Bottom of the lowest band, from local energies, in a hexagonal lattice with plane group p31m

A particle in the infinite continuum has H = −∇² + V, where

V = −2 C₁ − 3 C₂ − C₃
C₁ = cos(2x − y) + cos(x − 2y) + cos(x + y)
C₂ = cos 2x + cos 2y + cos(2x − 2y)
C₃ = sin(3x − 2y) + sin(3x − y) − sin(2x − 3y) − sin(2x + y) − sin(x − 3y) − sin(x + 2y)

The coordinates are the phases bᵢ·r of the cell's reciprocal basis, so ∇² = ∂x² + ∂x∂y + ∂y², with energies in units of ħ²b₁²/2m. Reciprocal vectors G = (h, j) have integer entries, and |G|² = h² + hj + j². Bound the least energy E₀, which is measured from V's mean.

Bounds are rounded outwards (lower ones down, upper ones up). Percentages come from the printed numbers.

Term by term V ≥ −(2×3 + 3×3 + 1×6) = −21, and subdividing the cell proves V ≥ v = −15.1. To improve on E₀ ≥ −15.1, write H = (∇ + ∇S)†·(∇ + ∇S) + ε, with S real and periodic. Here ε = V + ∇²S − |∇S|² is the local energy of exp(−S). The first term is nonnegative and annihilates exp(−S), so min ε ≤ E₀ ≤ max ε (Barta).

Build S from C₁, C₂ and C₃. Each symmetrized wave C below has −∇²C = tC, so its coefficient in ∇Cᵢ·∇Cⱼ is that in CᵢCⱼ times (tᵢ + tⱼ − t)/2.

wave | t | size at most
C₁ | 3 | 3
C₂ | 4 | 3
C₃ | 7 | 6
C₄ = cos x + cos y + cos(x − y) | 1 | 3
C₅ = sin(2x − y) − sin(x − 2y) − sin(x + y) | 3 | 3
C₆ = cos(3x − 2y) + cos(3x − y) + cos(2x − 3y) + cos(2x + y) + cos(x − 3y) + cos(x + 2y) | 7 | 6
C₇ = cos 3x + cos 3y + cos(3x − 3y) | 9 | 3
C₈ = cos(4x − 2y) + cos(2x − 4y) + cos(2x + 2y) | 12 | 3
C₉ = cos(4x − 3y) + cos(4x − y) + cos(3x − 4y) + cos(3x + y) + cos(x − 4y) + cos(x + 3y) | 13 | 6
C₁₀ = sin(4x − 3y) + sin(4x − y) − sin(3x − 4y) − sin(3x + y) − sin(x − 4y) − sin(x + 3y) | 13 | 6
C₁₁ = cos 4x + cos 4y + cos(4x − 4y) | 16 | 3
C₁₂ = sin(5x − 3y) + sin(5x − 2y) − sin(3x − 5y) − sin(3x + 2y) − sin(2x − 5y) − sin(2x + 3y) | 19 | 6
C₁₃ = cos(5x − 4y) + cos(5x − y) + cos(4x − 5y) + cos(4x + y) + cos(x − 5y) + cos(x + 4y) | 21 | 6
C₁₄ = sin(5x − 4y) + sin(5x − y) − sin(4x − 5y) − sin(4x + y) − sin(x − 5y) − sin(x + 4y) | 21 | 6
C₁₅ = cos 5x + cos 5y + cos(5x − 5y) | 25 | 3
C₁₆ = cos(6x − 3y) + cos(3x − 6y) + cos(3x + 3y) | 27 | 3
C₁₇ = cos(6x − 4y) + cos(6x − 2y) + cos(4x − 6y) + cos(4x + 2y) + cos(2x − 6y) + cos(2x + 4y) | 28 | 6

C₁² = 3/2 + C₁ + C₇ + (1/2) C₈, so |∇C₁|² = 9/2 + (3/2) C₁ − (3/2) C₇ − (3/2) C₈
C₁C₂ = C₄ + (1/2) C₆ + (1/2) C₉, so ∇C₁·∇C₂ = 3 C₄ − (3/2) C₉
C₁C₃ = −(1/2) C₃ + (1/2) C₁₀ + (1/2) C₁₂, so ∇C₁·∇C₃ = −(3/4) C₃ − (3/4) C₁₀ − (9/4) C₁₂
C₂² = 3/2 + C₂ + C₈ + (1/2) C₁₁, so |∇C₂|² = 6 + 2 C₂ − 2 C₈ − 2 C₁₁
C₂C₃ = −C₅ − (1/2) C₁₀ + (1/2) C₁₂ + (1/2) C₁₄, so ∇C₂·∇C₃ = −4 C₅ + (1/2) C₁₀ − 2 C₁₂ − (5/2) C₁₄
C₃² = 3 + C₄ − C₁ − C₆ − C₈ + C₁₁ + C₁₃ + C₁₅ − C₁₆ − (1/2) C₁₇, so |∇C₃|² = 21 + (13/2) C₄ − (11/2) C₁ − (7/2) C₆ − C₈ − C₁₁ − (7/2) C₁₃ − (11/2) C₁₅ + (13/2) C₁₆ + (7/2) C₁₇

For S = s₁C₁ + s₂C₂ + s₃C₃, ε has mean −4.5 s₁² − 6 s₂² − 21 s₃², and its terms include C₁ times −2 − 3 s₁ − 1.5 s₁² + 5.5 s₃², C₂ times −3 − 4 s₂ − 2 s₂² and C₃ times −1 − 7 s₃ + 1.5 s₁s₃.

The coefficients −2/3, −0.75 and −1/7 would make ∇²S cancel V. Tuned for a term-by-term estimate, S = −0.15 C₁ − 0.13 C₃ gives
ε = −0.45615 − 1.4908 C₁ − 3 C₂ − 0.06075 C₃ − 0.10985 C₄ + 0.05915 C₆ + 0.03375 C₇ + 0.05065 C₈ + 0.02925 C₁₀ + 0.0169 C₁₁ + 0.08775 C₁₂ + 0.05915 C₁₃ + 0.09295 C₁₅ − 0.10985 C₁₆ − 0.05915 C₁₇.
The waves add up to at most 16.846 in size, so E₀ ≥ −17.31, which is no better than v.

Tuned for the true minimum, S = −0.65 C₁ − 0.077 C₂ − 0.043 C₃ gives
ε = −1.975653 − 0.6735805 C₁ − 2.703858 C₂ − 0.657075 C₃ − 0.3123185 C₄ + 0.026488 C₅ + 0.0064715 C₆ + 0.63375 C₇ + 0.647457 C₈ + 0.15015 C₉ + 0.038614 C₁₀ + 0.013707 C₁₁ + 0.139019 C₁₂ + 0.0064715 C₁₃ + 0.016555 C₁₄ + 0.0101695 C₁₅ − 0.0120185 C₁₆ − 0.0064715 C₁₇.
Subdivision proves −8.69 ≤ ε ≤ 4.8 everywhere.

Since min ε is concave in S, it can be maximized numerically, and then proved by subdivision. The listed waves join S in order of their terms' sizes in the last ε above. The shortfall is measured from the upper end of −8.17058 ≤ E₀ ≤ −8.17057, which Ritz's method and a Schur complement give in 468 fully symmetric functions (the ground state is positive, so it has that symmetry).

waves in S | rounded coefficients of C₁, C₂, C₃ | E₀ ≥ | relative shortfall | time
C₁, C₂ and C₃ | −0.65, −0.078, −0.043 | −8.678 | 6.2% | 40 ms
+ C₇, C₈ | −0.70, −0.21, −0.045 | −8.315 | 1.8% | 90 ms
+ C₄, C₉, C₁₂ | 0.012, −0.23, −0.057 | −8.199 | 0.35% | 0.2 s
+ C₅, C₆, C₁₀, C₁₁, C₁₄ | 0.029, −0.11, −0.040 | −8.1721 | 0.019% | 1.4 s

Add one wave to C₁, C₂ and C₃ and optimize again, for six of the 14 others. C₄ with a rounded coefficient of −1.8 gives E₀ ≥ −8.307 (removing 73% of the shortfall), C₇ with 0.069 gives −8.437 (47%), C₈ with 0.047 gives −8.347 (65%) and C₉ with 0.018 gives −8.352 (64%). C₁₀ and C₁₂ each remove little or nothing.

Second-order perturbation theory gives −2²×(3/2)/3 − 3²×(3/2)/4 − 1²×3/7 ≈ −5.804, which is provably too high, by about 29% of |E₀|.